Which parts of the repulsion open the window

Example 1: SeO at 2.55 Å (singlet), in cc-pVDZ

SeO, with its nuclei 2.55 Å apart along z. We keep 12 electrons in 26 localized RHF/cc-pVDZ orbitals, and freeze 30 core electrons. Filled in Hartree–Fock: 1 = s(Se), 2 = px(Se), 3 = σ(Se–O), 4 = πy(Se–O), 5 = s(O), 6 = px(O). Empty: 7 = σ*(Se–O), 8 = πy*(Se–O). Outer (empty, and beyond the valence shells): 9–17 = s, px, py, pz, dxy, dyz, dz², dxz, dx²−y² on Se; 18–26 = s, px, py, pz, dxy, dyz, dz², dxz, dx²−y² on O.

H is the Hamiltonian in these orbitals, defined by its integrals rounded to doubles, and E₀ is its lowest singlet energy, in this finite basis and not the continuum. Energies are in millihartree, measured from the Hartree–Fock energy, rounded to −2474.31295 hartree. Hartree–Fock means the solution that our iterations reach, which need not be the lowest. Bounds are proved, rounding errors included, and other numbers are only computed. The bounds are rounded outwards, and the windows between them come from the printed numbers. A solve can stop short of its optimum, usually by under 0.1 millihartree, so two solves of the same program can differ slightly.

A lower bound L comes from a semidefinite program that writes H − L as a sum of squares, plus terms that vanish at this electron number and spin. The P, Q and G conditions supply the squares O†O in which O is a sum of terms a_p a_q (P), of terms a†_p a†_q (Q), or of terms a†_p a_q and a constant (G). The T2′ condition supplies (C + u)†(C + u) + (C + v)(C + v)†, whose three-body parts cancel. Here C is a sum of cubic terms a†_p a_q a_r, and u and v are sums of single annihilators. We use the doublet part of T2′, in which C has spin ½ and is a sum of terms E_pq a_r, where E_pq = a†_p↑ a_q↑ + a†_p↓ a_q↓. The dual program minimizes the energy over one- and two-electron density matrices that give the vanishing terms a zero mean and no allowed square a negative one. No real state need have these relaxed density matrices. A square's mean is a quadratic form in its coefficients, so each condition says that this form's matrix has no negative eigenvalue. To write it, we normal-order the terms with respect to Hartree–Fock, and count distinct products of spin-orbital operators as orthonormal.

In the tables of lower bounds, each row adds its own conditions to P, Q and G. Some rows restrict the index triples pqr of C, but not u and v. Occupied means filled in Hartree–Fock, and outer orbitals are the empty ones beyond the valence shells. Before the bound comes the lowest eigenvalue of the added matrix at the relaxed density matrices of P, Q and G, in thousandths. A negative eigenvalue is a violation, and any above −0.05 is shown as 0. Upper bounds come from selected-CI trial states of up to about a million determinants. For each state we try two or more choices of orbitals and starting point, suggested by a rough solve with T2′ in full, and keep the most promising. The number in brackets after each upper bound is the state's second-order perturbation correction, which estimates how far the bound is from the truth, unless the search has missed a lower state. Where a second-order correction has too many terms to sum, we estimate it from a random sample of them.

Write H as its Hartree–Fock energy plus F + V, where F is the Fock operator and V the repulsion, both normal-ordered with respect to Hartree–Fock. Without V the lower bound would be exact: the orbital energies have a gap of 233, and for any chemical potential μ in that gap, F − μ(N̂ − N) is a sum of squares, where N̂ counts the electrons and N is their number. To see what makes it inexact we now alter H, and let E₀ be the lowest singlet energy of each altered Hamiltonian.

First we raise the energy of every empty orbital in F by δ, which weakens the correlation. Let E₂ be the second-order (MP2) energy. From the second table on, the exponent is the power of E₂ that the window follows since the table before, wherever both windows exceed 0.02.

At δ = 3000, E₂ = −114.5 and E₀ ≤ −112.976 (0.00).
conditions | T2′ triples | lowest eigenvalue | E₀ ≥ | window
P, Q and G alone | 0 | – | −136.366 | 23.390
T2′ with no outer index | 512 | −1.0 | −135.604 | 22.628
T2′ in full | 17576 | −3.0 | −113.059 | 0.083

At δ = 600, E₂ = −275.7 and E₀ ≤ −261.508 (−0.13).
conditions | T2′ triples | lowest eigenvalue | E₀ ≥ | window | exponent
P, Q and G alone | 0 | – | −315.394 | 53.886 | 0.9
T2′ with no outer index | 512 | −4.4 | −313.852 | 52.344 | 1.0
T2′ in full | 17576 | −14.3 | −262.755 | 1.247 | 3.1

At δ = 200, E₂ = −390.9 and E₀ ≤ −359.736 (−0.43).
conditions | T2′ triples | lowest eigenvalue | E₀ ≥ | window | exponent
P, Q and G alone | 0 | – | −439.292 | 79.556 | 1.1
T2′ with no outer index | 512 | −20.9 | −436.062 | 76.326 | 1.1
T2′ in full | 17576 | −30.8 | −363.648 | 3.912 | 3.3

At δ = 0, E₂ = −531.6 and E₀ ≤ −499.039 (−0.84).
conditions | T2′ triples | lowest eigenvalue | E₀ ≥ | window | exponent
P, Q and G alone | 0 | – | −629.103 | 130.064 | 1.6
T2′ with no outer index | 512 | −132.7 | −624.455 | 125.416 | 1.6
T2′ in full | 17576 | −143.8 | −518.682 | 19.643 | 5.2

At δ = −50, E₂ = −597.5 and E₀ ≤ −629.632 (−1.2).
conditions | T2′ triples | lowest eigenvalue | E₀ ≥ | window | exponent
P, Q and G alone | 0 | – | −748.299 | 118.667 | −0.8
T2′ with no outer index | 512 | −85.9 | −745.305 | 115.673 | −0.7
T2′ in full | 17576 | −101.1 | −641.577 | 11.945 | −4.3

Now we go back to the true F and V, but keep only some classes of V's terms. The class (pq|rs) holds the terms that move one electron from q to p and another from s to r, and their adjoints, where f is a filled orbital and e an empty one.
- (fe|fe): double excitations.
- (fe|ef): exchange between a hole and a particle.
- (ff|ee): attraction between a hole and a particle.
- (ff|ff): scattering of two holes.
- (ee|ee): scattering of two particles.
- (ff|fe): a hole making a particle–hole pair.
- (ee|fe): a particle making a particle–hole pair.
We start from all of them. Each round tries removing each class but the double excitations, and keeps the removal that leaves the narrowest T2′ window. We never keep the attraction without both kinds of scattering, which balance it. Before each result we give the first-order change in energy, from the previous trial state. The count of electrons is for the new trial state.

Round 1.
removed | first-order change | electrons in empty orbitals | E₀ ≤ | with P, Q and G, ≥ | window | lowest T2′ eigenvalue | with T2′, ≥ | window
(fe|ef) | −245.5 | 2.690 | −1254.24 (−2.9) | −1635.76 | 381.52 | −221.1 | −1301.26 | 47.02
(ff|ee) | 1871.5 | 0.099 | −205.13 (−0.03) | −219.36 | 14.23 | −2.3 | −207.52 | 2.39
(ff|ff) and (ff|ee) | 1377.2 | 0.136 | −233.57 (−0.06) | −257.96 | 24.39 | −4.4 | −236.06 | 2.49
(ee|ee) and (ff|ee) | 1291.8 | 0.139 | −238.51 (−0.06) | −265.88 | 27.37 | −5.0 | −241.06 | 2.55
(ff|fe) | 129.9 | 3.893 | −638.27 (−1.7) | −921.74 | 283.47 | −168.3 | −708.27 | 70.00
(ee|fe) | 208.0 | 3.334 | −820.90 (−0.45) | −1064.30 | 243.40 | −126.0 | −861.41 | 40.51
We remove (ff|ee).

Round 2.
removed | first-order change | electrons in empty orbitals | E₀ ≤ | with P, Q and G, ≥ | window | lowest T2′ eigenvalue | with T2′, ≥ | window
(fe|ef) | −56.3 | 0.230 | −297.01 (−0.06) | −323.47 | 26.46 | −3.5 | −305.13 | 8.12
(ff|ff) | −23.9 | 0.136 | −233.57 (−0.06) | −257.96 | 24.39 | −4.4 | −236.06 | 2.49
(ee|ee) | −27.8 | 0.139 | −238.51 (−0.06) | −265.88 | 27.37 | −5.0 | −241.06 | 2.55
(ff|fe) | 1.3 | 0.104 | −210.30 (−0.03) | −225.75 | 15.45 | −2.5 | −212.65 | 2.35
(ee|fe) | 8.8 | 0.099 | −206.29 (−0.03) | −221.63 | 15.34 | −2.4 | −208.49 | 2.20
We remove (ee|fe).

Round 3.
removed | first-order change | electrons in empty orbitals | E₀ ≤ | with P, Q and G, ≥ | window | lowest T2′ eigenvalue | with T2′, ≥ | window
(fe|ef) | −58.1 | 0.255 | −306.32 (−0.06) | −335.73 | 29.41 | −10.6 | −314.71 | 8.39
(ff|ff) | −24.2 | 0.136 | −235.21 (−0.06) | −261.78 | 26.57 | −5.1 | −237.50 | 2.29
(ee|ee) | −27.9 | 0.138 | −239.66 (−0.06) | −266.89 | 27.23 | −4.7 | −241.86 | 2.20
(ff|fe) | 12.5 | 0.092 | −200.41 (−0.01) | −213.20 | 12.79 | −2.2 | −201.92 | 1.51
We remove (ff|fe).

Last, we sort V's terms by how local they are. Put each empty orbital with the filled orbital that it has the largest exchange integral with. That gives the domains {1, 9, 11, 12, 14, 15}, {2, 10, 13, 16, 17}, {3, 7, 21}, {4, 8, 20}, {5, 18, 23, 24} and {6, 19, 22, 25, 26}, each with one pair of electrons. We keep all of F. The only terms that the last row lacks are those that transfer two electrons between domains.
terms kept | first-order change | electrons in empty orbitals | E₀ ≤ | with P, Q and G, ≥ | window | lowest T2′ eigenvalue | with T2′, ≥ | window
all four indices in one domain | – | 1.211 | −288.63 (0.00) | −288.93 | 0.30 | −3.2 | −288.66 | 0.03
also those that leave each electron in its own domain | 3.4 | 1.629 | −362.17 (−0.01) | −385.29 | 23.12 | −72.2 | −365.86 | 3.69
also those that swap electrons between two domains | 32.2 | 1.326 | −382.22 (−0.01) | −425.35 | 43.13 | −100.4 | −387.08 | 4.86
also those that transfer one electron in all | 8.0 | 1.376 | −478.93 (−0.40) | −590.77 | 111.84 | −85.5 | −487.37 | 8.44

Example 2: molecular silicon dioxide with its O1–Si and Si–O3 bonds stretched to 2.05 Å, in 6-31G

The definitions and methods carry over from above, with every symbol now referring to this example.

Molecular silicon dioxide (O₂Si, SMILES O=[Si]=O, with its heavy atoms numbered from the left), with its O1–Si and Si–O3 bonds stretched from 1.49 to 2.05 Å. Its nuclei are fixed at these points, in Å:
O1 0 0 2.05
Si 0 0 0
O3 0 0 −2.05
We keep 16 electrons in 24 localized RHF/6-31G orbitals, and freeze 14 core electrons. They are 8 filled, 4 empty valence and 12 outer.

Energies are in millihartree, measured from the Hartree–Fock energy, rounded to −438.30129 hartree.

The T1 condition supplies C†C + CC† with C a sum of terms a_p a_q a_r. For a singlet, T1 and T2′ each split by the spin of C, into a doublet and a quartet part. The quartet part of T2′ has no u or v, so it is plain T2.

In the tables of lower bounds, each row adds its own conditions to P, Q and G. T2′ there means its doublet part. Before the bound comes the lowest eigenvalue of the added matrix at the relaxed density matrices of P, Q and G (in the last row, of T1 and the T2 quartet at those of T2′), in thousandths.

Write H as its Hartree–Fock energy plus F + V, where F is the Fock operator and V the repulsion, both normal-ordered with respect to Hartree–Fock. Without V the lower bound would be exact: the orbital energies have a gap of 384, and for any chemical potential μ in that gap, F − μ(N̂ − N) is a sum of squares, where N̂ counts the electrons and N is their number.

First we raise the energy of every empty orbital in F by δ, which weakens the correlation.

At δ = 3000, E₂ = −92.3 and E₀ ≤ −91.834 (−0.01).
conditions | T2′ triples | lowest eigenvalue | E₀ ≥ | window
P, Q and G alone | 0 | – | −106.387 | 14.553
T2′ with no outer index | 1728 | −1.3 | −102.769 | 10.935
T2′ in full | 13824 | −2.5 | −91.883 | 0.049
T2′, T1 and the T2 quartet | – | 0 | −91.883 | 0.049

At δ = 800, E₂ = −189.0 and E₀ ≤ −189.881 (−0.17).
conditions | T2′ triples | lowest eigenvalue | E₀ ≥ | window | exponent
P, Q and G alone | 0 | – | −224.769 | 34.888 | 1.2
T2′ with no outer index | 1728 | −7.9 | −216.622 | 26.741 | 1.2
T2′ in full | 13824 | −12.9 | −190.541 | 0.660 | 3.6
T2′, T1 and the T2 quartet | – | 0 | −190.540 | 0.659 | 3.6

At δ = 200, E₂ = −275.2 and E₀ ≤ −292.586 (−1.3).
conditions | T2′ triples | lowest eigenvalue | E₀ ≥ | window | exponent
P, Q and G alone | 0 | – | −358.366 | 65.780 | 1.7
T2′ with no outer index | 1728 | −29.1 | −344.269 | 51.683 | 1.8
T2′ in full | 13824 | −41.2 | −296.863 | 4.277 | 5.0
T2′, T1 and the T2 quartet | – | −0.3 | −296.715 | 4.129 | 4.9

At δ = 0, E₂ = −332.4 and E₀ ≤ −398.349 (−5.0).
conditions | T2′ triples | lowest eigenvalue | E₀ ≥ | window | exponent
P, Q and G alone | 0 | – | −522.258 | 123.909 | 3.4
T2′ with no outer index | 1728 | −97.8 | −493.149 | 94.800 | 3.2
T2′ in full | 13824 | −117.4 | −419.422 | 21.073 | 8.4
T2′, T1 and the T2 quartet | – | −2.7 | −417.367 | 19.018 | 8.1

At δ = −80, E₂ = −366.3 and E₀ ≤ −564.380 (−8.7).
conditions | T2′ triples | lowest eigenvalue | E₀ ≥ | window | exponent
P, Q and G alone | 0 | – | −718.197 | 153.817 | 2.2
T2′ with no outer index | 1728 | −151.4 | −690.674 | 126.294 | 3.0
T2′ in full | 13824 | −163.7 | −613.402 | 49.022 | 8.7
T2′, T1 and the T2 quartet | – | −29.7 | −609.126 | 44.746 | 8.8

Now we go back to the true F and V, but keep only some classes of V's terms.
We start from all of them.

Round 1.
removed | first-order change | electrons in empty orbitals | E₀ ≤ | with P, Q and G, ≥ | window | lowest T2′ eigenvalue | with T2′, ≥ | window
(fe|ef) | −259.1 | 2.473 | −949.00 (−26.2) | −1507.21 | 558.21 | −353.8 | −1064.72 | 115.72
(ff|ee) | 831.3 | 0.084 | −162.31 (−0.07) | −168.68 | 6.37 | −1.4 | −164.14 | 1.83
(ff|ff) and (ff|ee) | 594.9 | 0.123 | −188.82 (−0.17) | −205.21 | 16.39 | −4.6 | −191.15 | 2.33
(ee|ee) and (ff|ee) | 619.8 | 0.115 | −186.39 (−0.15) | −201.51 | 15.12 | −4.9 | −188.55 | 2.16
(ff|fe) | 134.5 | 2.701 | −465.19 (−3.3) | −767.77 | 302.58 | −230.0 | −543.66 | 78.47
(ee|fe) | 100.9 | 3.298 | −517.03 (−8.8) | −980.46 | 463.43 | −302.4 | −657.40 | 140.37
We remove (ff|ee).

Round 2.
removed | first-order change | electrons in empty orbitals | E₀ ≤ | with P, Q and G, ≥ | window | lowest T2′ eigenvalue | with T2′, ≥ | window
(fe|ef) | −44.5 | 0.175 | −228.58 (−0.18) | −243.44 | 14.86 | −2.1 | −235.09 | 6.51
(ff|ff) | −21.6 | 0.123 | −188.82 (−0.17) | −205.21 | 16.39 | −4.6 | −191.15 | 2.33
(ee|ee) | −20.3 | 0.115 | −186.39 (−0.15) | −201.51 | 15.12 | −4.9 | −188.55 | 2.16
(ff|fe) | 8.0 | 0.078 | −163.82 (−0.07) | −170.46 | 6.64 | −1.7 | −165.26 | 1.44
(ee|fe) | 6.5 | 0.081 | −164.19 (−0.07) | −170.93 | 6.74 | −1.6 | −165.63 | 1.44
We remove (ff|fe).

Example 3: nitrous oxide with its N1–N2 bond stretched to 1.85 Å, in 6-31G

The definitions and methods carry over from above, with every symbol now referring to this example.

Nitrous oxide (N₂O, SMILES [N-]=[N+]=O, with its heavy atoms numbered from the left), with its N1–N2 bond stretched from 1.11 to 1.85 Å. Its nuclei are fixed at these points, in Å:
N1 0 0 1.68
N2 0 0 −0.17
O 0 0 −1.321
We keep 16 electrons in 24 localized RHF/6-31G orbitals, and freeze 6 core electrons. They are 8 filled, 4 empty valence and 12 outer.

Energies are in millihartree, measured from the Hartree–Fock energy, rounded to −183.29098 hartree.

The T1 condition supplies C†C + CC† with C a sum of terms a_p a_q a_r. For a singlet, T1 and T2′ each split by the spin of C, into a doublet and a quartet part. The quartet part of T2′ has no u or v, so it is plain T2.

In the tables of lower bounds, each row adds its own conditions to P, Q and G. T2′ there means its doublet part. Before the bound comes the lowest eigenvalue of the added matrix at the relaxed density matrices of P, Q and G, in thousandths.

Write H as its Hartree–Fock energy plus F + V, where F is the Fock operator and V the repulsion, both normal-ordered with respect to Hartree–Fock. Without V the lower bound would be exact: the orbital energies have a gap of 346, and for any chemical potential μ in that gap, F − μ(N̂ − N) is a sum of squares, where N̂ counts the electrons and N is their number.

First we replace V by λV, to see how fast each window opens. Second order (MP2) gives E₀ ≈ −470.9 λ². From the second table on, the exponent is the power of λ that the window follows since the table before, wherever both windows exceed 0.02.

At λ = 0.3, second order gives −42.4, and E₀ ≤ −40.822 (−0.01).
conditions | T2′ triples | lowest eigenvalue | E₀ ≥ | window
P, Q and G alone | 0 | – | −48.064 | 7.242
T2 quartet | – | −1.3 | −44.379 | 3.557
T2′ with p empty and q and r occupied, or the reverse | 3072 | −1.8 | −43.725 | 2.903
T2′ in full | 13824 | −3.2 | −40.869 | 0.047

At λ = 0.5, second order gives −117.7, and E₀ ≤ −113.280 (−0.09).
conditions | T2′ triples | lowest eigenvalue | E₀ ≥ | window | exponent
P, Q and G alone | 0 | – | −135.851 | 22.571 | 2.2
T2 quartet | – | −4.2 | −125.863 | 12.583 | 2.5
T2′ with p empty and q and r occupied, or the reverse | 3072 | −5.5 | −126.123 | 12.843 | 2.9
T2′ in full | 13824 | −10.5 | −113.704 | 0.424 | 4.3

At λ = 0.7, second order gives −230.7, and E₀ ≤ −224.964 (−0.55).
conditions | T2′ triples | lowest eigenvalue | E₀ ≥ | window | exponent
P, Q and G alone | 0 | – | −275.436 | 50.472 | 2.4
T2 quartet | – | −8.9 | −256.764 | 31.800 | 2.8
T2′ with p empty and q and r occupied, or the reverse | 3072 | −12.5 | −260.126 | 35.162 | 3.0
T2′ in full | 13824 | −24.3 | −227.143 | 2.179 | 4.9

At λ = 1, second order gives −470.9, and E₀ ≤ −480.320 (−4.5).
conditions | T2′ triples | lowest eigenvalue | E₀ ≥ | window | exponent
P, Q and G alone | 0 | – | −614.346 | 134.026 | 2.7
T2 quartet | – | −23.0 | −582.979 | 102.659 | 3.3
T2′ with p empty and q and r occupied, or the reverse | 3072 | −34.3 | −597.504 | 117.184 | 3.4
T2′ in full | 13824 | −66.0 | −499.819 | 19.499 | 6.1

At λ = 1.4, second order gives −923.0, and E₀ ≤ −1162.723 (−21.7).
conditions | T2′ triples | lowest eigenvalue | E₀ ≥ | window | exponent
P, Q and G alone | 0 | – | −1480.635 | 317.912 | 2.6
T2 quartet | – | −36.4 | −1439.067 | 276.344 | 2.9
T2′ with p empty and q and r occupied, or the reverse | 3072 | −30.0 | −1471.520 | 308.797 | 2.9
T2′ in full | 13824 | −137.5 | −1260.190 | 97.467 | 4.8

Now we go back to the true F and V, but keep only some classes of V's terms.
We start from the double excitations alone. Each round tries adding each other class, and keeps the addition that leaves the narrowest T2′ window.

Round 1.
added | first-order change | electrons in empty orbitals | E₀ ≤ | with P, Q and G, ≥ | window | lowest T2′ eigenvalue | with T2′, ≥ | window
nothing, so (fe|fe) alone | – | 0.470 | −446.09 (−1.3) | −553.32 | 107.23 | −46.4 | −448.03 | 1.94
(fe|ef) | 304.7 | 0.170 | −271.46 (−0.26) | −321.71 | 50.25 | −16.6 | −272.50 | 1.04
(ff|ee), (ff|ff) and (ee|ee) | −230.8 | 1.892 | −934.35 (−13.2) | −1430.95 | 496.60 | −327.1 | −1003.28 | 68.93
(ff|ff) | 162.0 | 0.246 | −339.87 (−0.32) | −372.46 | 32.59 | −8.7 | −345.72 | 5.85
(ee|ee) | 161.9 | 0.249 | −340.01 (−0.30) | −374.25 | 34.24 | −8.7 | −346.59 | 6.58
(ff|fe) | 0.0 | 0.731 | −523.13 (−4.0) | −756.47 | 233.34 | −116.0 | −547.09 | 23.96
(ee|fe) | 0.0 | 0.681 | −518.01 (−5.3) | −820.27 | 302.26 | −149.3 | −547.27 | 29.26
We add (fe|ef).

Round 2.
added | first-order change | electrons in empty orbitals | E₀ ≤ | with P, Q and G, ≥ | window | lowest T2′ eigenvalue | with T2′, ≥ | window
(ff|ee), (ff|ff) and (ee|ee) | −84.8 | 0.410 | −404.89 (−1.4) | −540.84 | 135.95 | −84.1 | −416.84 | 11.95
(ff|ff) | 56.7 | 0.110 | −228.19 (−0.09) | −245.19 | 17.00 | −3.1 | −229.74 | 1.55
(ee|ee) | 55.7 | 0.112 | −228.52 (−0.09) | −245.82 | 17.30 | −3.5 | −230.19 | 1.67
(ff|fe) | 0.0 | 0.209 | −289.12 (−0.64) | −363.94 | 74.82 | −21.9 | −292.96 | 3.84
(ee|fe) | 0.0 | 0.208 | −291.01 (−0.81) | −381.16 | 90.15 | −30.6 | −295.00 | 3.99
We add (ff|ff).

Round 3.
added | first-order change | electrons in empty orbitals | E₀ ≤ | with P, Q and G, ≥ | window | lowest T2′ eigenvalue | with T2′, ≥ | window
(ff|ee) and (ee|ee) | −93.8 | 0.410 | −404.89 (−1.4) | −540.84 | 135.95 | −84.1 | −416.84 | 11.95
(ee|ee) | 34.4 | 0.082 | −199.21 (−0.05) | −207.06 | 7.85 | −1.2 | −200.84 | 1.63
(ff|fe) | 0.0 | 0.126 | −238.18 (−0.24) | −259.54 | 21.36 | −3.8 | −240.67 | 2.49
(ee|fe) | 0.0 | 0.127 | −240.23 (−0.28) | −265.56 | 25.33 | −5.4 | −243.07 | 2.84
We add (ee|ee).

Round 4.
added | first-order change | electrons in empty orbitals | E₀ ≤ | with P, Q and G, ≥ | window | lowest T2′ eigenvalue | with T2′, ≥ | window
(ff|ee) | −95.3 | 0.410 | −404.89 (−1.4) | −540.84 | 135.95 | −84.1 | −416.84 | 11.95
(ff|fe) | 0.0 | 0.091 | −206.01 (−0.11) | −216.66 | 10.65 | −1.4 | −208.46 | 2.45
(ee|fe) | 0.0 | 0.092 | −207.34 (−0.13) | −218.35 | 11.01 | −1.7 | −209.89 | 2.55
We add (ff|fe).

Example 4: chlorine peroxide with its O2–O3 bond stretched to 1.55 Å, in the valence orbitals of 6-31G

The definitions and methods carry over from above, with every symbol now referring to this example.

Chlorine peroxide (Cl₂O₂, SMILES ClOOCl, with its heavy atoms numbered from the left), with its O2–O3 bond stretched from 1.32 to 1.55 Å. Its nuclei are fixed at these points, in Å:
Cl1 −1.829 0.012 −0.377
O2 −0.624 0.46 0.802
O3 0.624 −0.46 0.802
Cl4 1.829 −0.012 −0.377
We keep 26 electrons in 16 localized RHF/6-31G valence orbitals, freeze 24 core electrons and leave out everything beyond the span of the intrinsic atomic orbitals (built on a minimal ANO-RCC basis). Filled in Hartree–Fock: 1 = s(Cl1), 2 = p(Cl1), 3 = p′(Cl1), 4 = σ(Cl1–O2), 5 = s(O2), 6 = p(O2), 7 = σ(O2–O3), 8 = s(O3), 9 = p(O3), 10 = σ(O3–Cl4), 11 = s(Cl4), 12 = p(Cl4), 13 = p′(Cl4). Empty: 14 = σ*(Cl1–O2), 15 = σ*(O2–O3), 16 = σ*(O3–Cl4).

Energies are in millihartree, measured from the Hartree–Fock energy, rounded to −1068.31548 hartree.

The T1 condition supplies C†C + CC† with C a sum of terms a_p a_q a_r. For a singlet, T1 and T2′ each split by the spin of C, into a doublet and a quartet part. The quartet part of T2′ has no u or v, so it is plain T2.

In the tables of lower bounds, each row adds its own conditions to P, Q and G. T2′ there means its doublet part. Occupied means filled in Hartree–Fock. Before the bound comes the lowest eigenvalue of the added matrix at the relaxed density matrices of P, Q and G, in thousandths.

Write H as its Hartree–Fock energy plus F + V, where F is the Fock operator and V the repulsion, both normal-ordered with respect to Hartree–Fock. Without V the lower bound would be exact: the orbital energies have a gap of 512, and for any chemical potential μ in that gap, F − μ(N̂ − N) is a sum of squares, where N̂ counts the electrons and N is their number.

First we replace V by λV, to see how fast each window opens. Second order (MP2) gives E₀ ≈ −124.9 λ². From the second table on, the exponent is the power of λ that the window follows since the table before, wherever both windows exceed 0.02.

At λ = 0.4, second order gives −20.0, and E₀ ≤ −21.949 (0.00).
conditions | T2′ triples | lowest eigenvalue | E₀ ≥ | window
P, Q and G alone | 0 | – | −23.246 | 1.297
T1 | – | −0.5 | −23.050 | 1.101
T2 quartet | – | −0.6 | −22.424 | 0.475
T2′ with q or r occupied | 3952 | −1.2 | −22.031 | 0.082
T2′ in full | 4096 | −1.8 | −21.969 | 0.020

At λ = 0.6, second order gives −45.0, and E₀ ≤ −52.285 (0.00).
conditions | T2′ triples | lowest eigenvalue | E₀ ≥ | window | exponent
P, Q and G alone | 0 | – | −55.820 | 3.535 | 2.5
T1 | – | −1.5 | −55.358 | 3.073 | 2.5
T2 quartet | – | −1.8 | −53.913 | 1.628 | 3.0
T2′ with q or r occupied | 3952 | −3.6 | −52.663 | 0.378 | 3.8
T2′ in full | 4096 | −5.0 | −52.398 | 0.113 | –

At λ = 0.8, second order gives −79.9, and E₀ ≤ −99.415 (0.00).
conditions | T2′ triples | lowest eigenvalue | E₀ ≥ | window | exponent
P, Q and G alone | 0 | – | −107.508 | 8.093 | 2.9
T1 | – | −3.6 | −106.577 | 7.162 | 2.9
T2 quartet | – | −4.4 | −103.881 | 4.466 | 3.5
T2′ with q or r occupied | 3952 | −8.5 | −100.694 | 1.279 | 4.2
T2′ in full | 4096 | −11.5 | −99.854 | 0.439 | 4.7

At λ = 1, second order gives −124.9, and E₀ ≤ −168.726 (0.00).
conditions | T2′ triples | lowest eigenvalue | E₀ ≥ | window | exponent
P, Q and G alone | 0 | – | −186.171 | 17.445 | 3.4
T1 | – | −8.7 | −184.710 | 15.984 | 3.6
T2 quartet | – | −11.0 | −179.917 | 11.191 | 4.1
T2′ with q or r occupied | 3952 | −18.8 | −172.541 | 3.815 | 4.9
T2′ in full | 4096 | −25.1 | −170.238 | 1.512 | 5.5

At λ = 1.3, second order gives −211.1, and E₀ ≤ −374.720 (0.00).
conditions | T2′ triples | lowest eigenvalue | E₀ ≥ | window | exponent
P, Q and G alone | 0 | – | −450.001 | 75.281 | 5.6
T1 | – | −48.6 | −447.338 | 72.618 | 5.8
T2 quartet | – | −51.0 | −440.284 | 65.564 | 6.7
T2′ with q or r occupied | 3952 | −129.3 | −416.694 | 41.974 | 9.1
T2′ in full | 4096 | −140.5 | −399.071 | 24.351 | 10.6

Now we go back to the true F and V, but keep only some classes of V's terms.
We start from the double excitations alone. Each round tries adding each other class, and keeps the addition that leaves the narrowest T2′ window.

Round 1.
added | first-order change | electrons in empty orbitals | E₀ ≤ | with P, Q and G, ≥ | window | lowest T2′ eigenvalue | with T2′, ≥ | window
nothing, so (fe|fe) alone | – | 0.142 | −120.91 (0.00) | −130.22 | 9.31 | −9.0 | −120.94 | 0.03
(fe|ef) | 45.8 | 0.079 | −89.28 (0.00) | −94.94 | 5.66 | −5.9 | −89.43 | 0.15
(ff|ee), (ff|ff) and (ee|ee) | −70.0 | 0.905 | −307.46 (0.00) | −370.30 | 62.84 | −156.4 | −310.66 | 3.20
(ff|ff) | 44.2 | 0.078 | −89.67 (0.00) | −91.93 | 2.26 | −1.5 | −90.05 | 0.38
(ee|ee) | 39.2 | 0.082 | −92.30 (0.00) | −95.02 | 2.72 | −1.6 | −92.72 | 0.42
(ff|fe) | 0.0 | 0.184 | −132.53 (0.00) | −157.41 | 24.88 | −33.4 | −133.83 | 1.30
(ee|fe) | 0.0 | 0.172 | −129.72 (0.00) | −150.54 | 20.82 | −33.4 | −130.31 | 0.59
We add (fe|ef).

Round 2.
added | first-order change | electrons in empty orbitals | E₀ ≤ | with P, Q and G, ≥ | window | lowest T2′ eigenvalue | with T2′, ≥ | window
(ff|ee), (ff|ff) and (ee|ee) | −37.0 | 0.279 | −160.47 (0.00) | −175.57 | 15.10 | −22.8 | −161.86 | 1.39
(ff|ff) | 26.2 | 0.048 | −69.89 (0.00) | −71.31 | 1.42 | −1.2 | −70.06 | 0.17
(ee|ee) | 22.1 | 0.050 | −72.11 (0.00) | −73.83 | 1.72 | −1.2 | −72.30 | 0.19
(ff|fe) | 0.0 | 0.090 | −93.42 (0.00) | −104.71 | 11.29 | −11.1 | −93.81 | 0.39
(ee|fe) | 0.0 | 0.088 | −92.57 (0.00) | −102.46 | 9.89 | −11.8 | −92.88 | 0.31
We add (ff|ff).

Last, we sort V's terms by how local they are. Put each empty orbital with the filled orbital that it has the largest exchange integral with. That gives the domains {1}, {2}, {3}, {4, 14}, {5}, {6}, {7, 15}, {8}, {9}, {10, 16}, {11}, {12} and {13}, each with one pair of electrons. We keep all of F. The only terms that the last row lacks are those that transfer two electrons between domains.
terms kept | first-order change | electrons in empty orbitals | E₀ ≤ | with P, Q and G, ≥ | window | lowest T2′ eigenvalue | with T2′, ≥ | window
all four indices in one domain | – | 0.214 | −106.71 (0.00) | −106.83 | 0.12 | −1.8 | −106.73 | 0.02
also those that leave each electron in its own domain | −4.1 | 0.275 | −128.98 (0.00) | −133.13 | 4.15 | −13.0 | −129.59 | 0.61
also those that swap electrons between two domains | 3.9 | 0.280 | −128.13 (0.00) | −135.37 | 7.24 | −21.7 | −128.75 | 0.62
also those that transfer one electron in all | −6.2 | 0.303 | −148.57 (0.00) | −160.88 | 12.31 | −24.6 | −149.77 | 1.20